A particle in a floor plan of 14 rectangles

· · · A B ·
· C D E F G
H I J K · ·
L M N · · ·

The columns are 3, 1, 3, 2, 2 and 3 wide, and the rows, from the top, 3, 3, 2 and 1 high. Bound the lowest eigenvalue λ of the continuum −∇² in the lettered region, with ψ = 0 on its walls. How much does λ rise when one rectangle is removed?

Bounds, including those on each rise, are rounded outwards (lower ones down, upper ones up). Gaps and rises come from the printed bounds.

Enlarging the region lowers λ, so the enclosing 14×9 box gives λ ≥ π²(1/196 + 1/81) ≥ 0.1722. Rounding it into a disc of the same area 70 also lowers it (Faber–Krahn), so λ ≥ 2.4048²π/70 ≥ 0.2595. Along a wall-to-wall chord of length ℓ, the kinetic energy is at least π²/ℓ² per unit probability. Summed over the axis-parallel chords through a point, 1/ℓ² is 1/121 + 1/64 = 185/7744 in E; 1/81 + 1/64 = 145/5184 in K; 1/121 + 1/36 = 157/4356 in C, D and F; 1/81 + 1/36 = 13/324 in I and J; 1/49 + 1/36 = 85/1764 in M and N; 1/64 + 1/16 = 5/64 in A; and no less in B, G, H and L. So λ ≥ 185π²/7744 ≥ 0.2357.

The inscribed 6×5 rectangle CDEIJK gives λ ≤ 61π²/900 ≤ 0.6690. A better trial state mixes the normalized ground states of four rectangles, each extended by zero: u₁ on CDEIJK (6×5, level 0.6690), u₂ on ABEF (4×6, level 0.8911), u₃ on CDEFG (11×3, level 1.179) and u₄ on HIJLMN (7×3, level 1.299). Where they overlap, (∫uᵢuⱼ, ∫∇uᵢ·∇uⱼ) is (0.0735, −0.0779) for u₁u₂; (0.485, 0.232) for u₁u₃; (0.171, −0.0826) for u₁u₄; (0.442, 0.158) for u₂u₃. These are rounded to the safe side, and ψ = 10u₁ + 4u₂ + u₃ + 2u₄ has ∫ψ² ≥ 146.956 and ∫|∇ψ|² ≤ 83.9006, so λ ≤ 0.5710.

Hersch's method gives each shared edge its own number p, and adds p∫ψ² over that edge to the energy on one side and −p∫ψ² on the other, which changes nothing in total. Each rectangle then separates into intervals with these Robin coefficients at their ends (∞ at walls), and λ is at least the lowest rectangle's level. The table gives each interval's two coefficients and its ground state, with rounded constants and coordinates measured within the rectangle, and adds up the exact levels, each rounded down.

rectangle | x ends: ground state | y ends: ground state | level ≥
A | (∞, 0.09): sin(0.839x) | (−0.56, ∞): sinh(0.510(3−y)) | 0.703 − 0.260 = 0.443
B | (−0.09, ∞): sin(0.724(2−x)) | (−0.41, ∞): sinh(0.283(3−y)) | 0.523 − 0.081 = 0.442
C | (∞, −0.8): sin(0.759x) | (−0.45, ∞): sinh(0.354(3−y)) | 0.576 − 0.126 = 0.450
D | (0.8, −0.07): sin(0.324x + 0.39) | (0.09, ∞): sin(0.575(3−y)) | 0.105 + 0.330 = 0.435
E | (0.07, 0.36): cos(0.430x − 0.16) | (0.4, 0.56): cos(0.503y − 0.67) | 0.184 + 0.253 = 0.437
F | (−0.36, 0.82): sinh(0.224(2−x) + 0.28) | (∞, 0.41): sin(0.700y) | −0.051 + 0.490 = 0.439
G | (−0.82, ∞): sinh(0.807(3−x)) | (∞, ∞): sin(πy/3) | −0.652 + 1.096 = 0.444
H | (∞, −0.88): sinh(0.871x) | (0.79, ∞): sin(1.10(2−y)) | −0.758 + 1.204 = 0.446
I | (0.88, −0.49): sinh(0.191x + 0.22) | (0.74, 0.45): cos(0.695y − 0.82) | −0.037 + 0.483 = 0.446
J | (0.49, 0.28): cos(0.457x − 0.82) | (1.03, −0.09): sin(0.476y + 0.43) | 0.208 + 0.226 = 0.434
K | (−0.28, ∞): sin(0.550(2−x)) | (∞, −0.4): sin(0.380y) | 0.302 + 0.144 = 0.446
L | (∞, −0.48): sinh(0.400x) | (∞, −0.79): sin(0.777y) | −0.161 + 0.604 = 0.443
M | (0.48, −0.52): cosh(0.542x + 1.4) | (∞, −0.74): sin(0.861y) | −0.294 + 0.740 = 0.446
N | (0.52, ∞): sin(0.730(3−x)) | (∞, −1.03): sinh(0.301y) | 0.532 − 0.091 = 0.441

Hence λ ≥ 0.434, set by J. Subdividing tightens this. Each row below uses the optimal p on its grid for the lower bound, and Rayleigh–Ritz with piecewise biquadratic functions for the upper one. Graded parts grow as 1:3:5:… from both ends.

parts per side | numbers p | functions | lower | upper | gap/upper | time
1 | 18 | 37 | 0.438 | 0.511 | 14% | 6 ms
2 equal | 92 | 185 | 0.467 | 0.504 | 7.3% | 10 ms
4 equal | 408 | 817 | 0.484 | 0.501 | 3.4% | 30 ms
8 equal | 1712 | 3425 | 0.4925 | 0.4996 | 1.4% | 0.1 s
8 graded | 1712 | 3425 | 0.4951 | 0.4990 | 0.78% | 0.1 s
16 graded | 7008 | 14017 | 0.4977 | 0.4989 | 0.24% | 0.8 s

The certificate's 0.434 closes 73% of the gap between Faber–Krahn's 0.2595 and the upper bound 0.4989.

Removing a rectangle can only raise λ. The same method encloses the new level, here for seven of the rectangles, favouring the well-occupied ones, beside the (uncertified) probability that each held before. Rises are measured from [0.4977, 0.4989].

removed | probability | lower | upper | rise
A | 2.4% | 0.5365 | 0.5377 | 7.5% to 8.1%
B | 1.9% | 0.5253 | 0.5268 | 5.2% to 5.9%
D | 33% | 0.7720 | 0.7738 | 54% to 56%
E, which cuts off ABFG | 23% | 0.7458 | 0.7476 | 49% to 51%
F, which cuts off G | 6.2% | 0.5560 | 0.5570 | 11% to 12%
J | 23% | 0.6772 | 0.6799 | 35% to 37%
N | 1.0% | 0.5423 | 0.5444 | 8.6% to 9.4%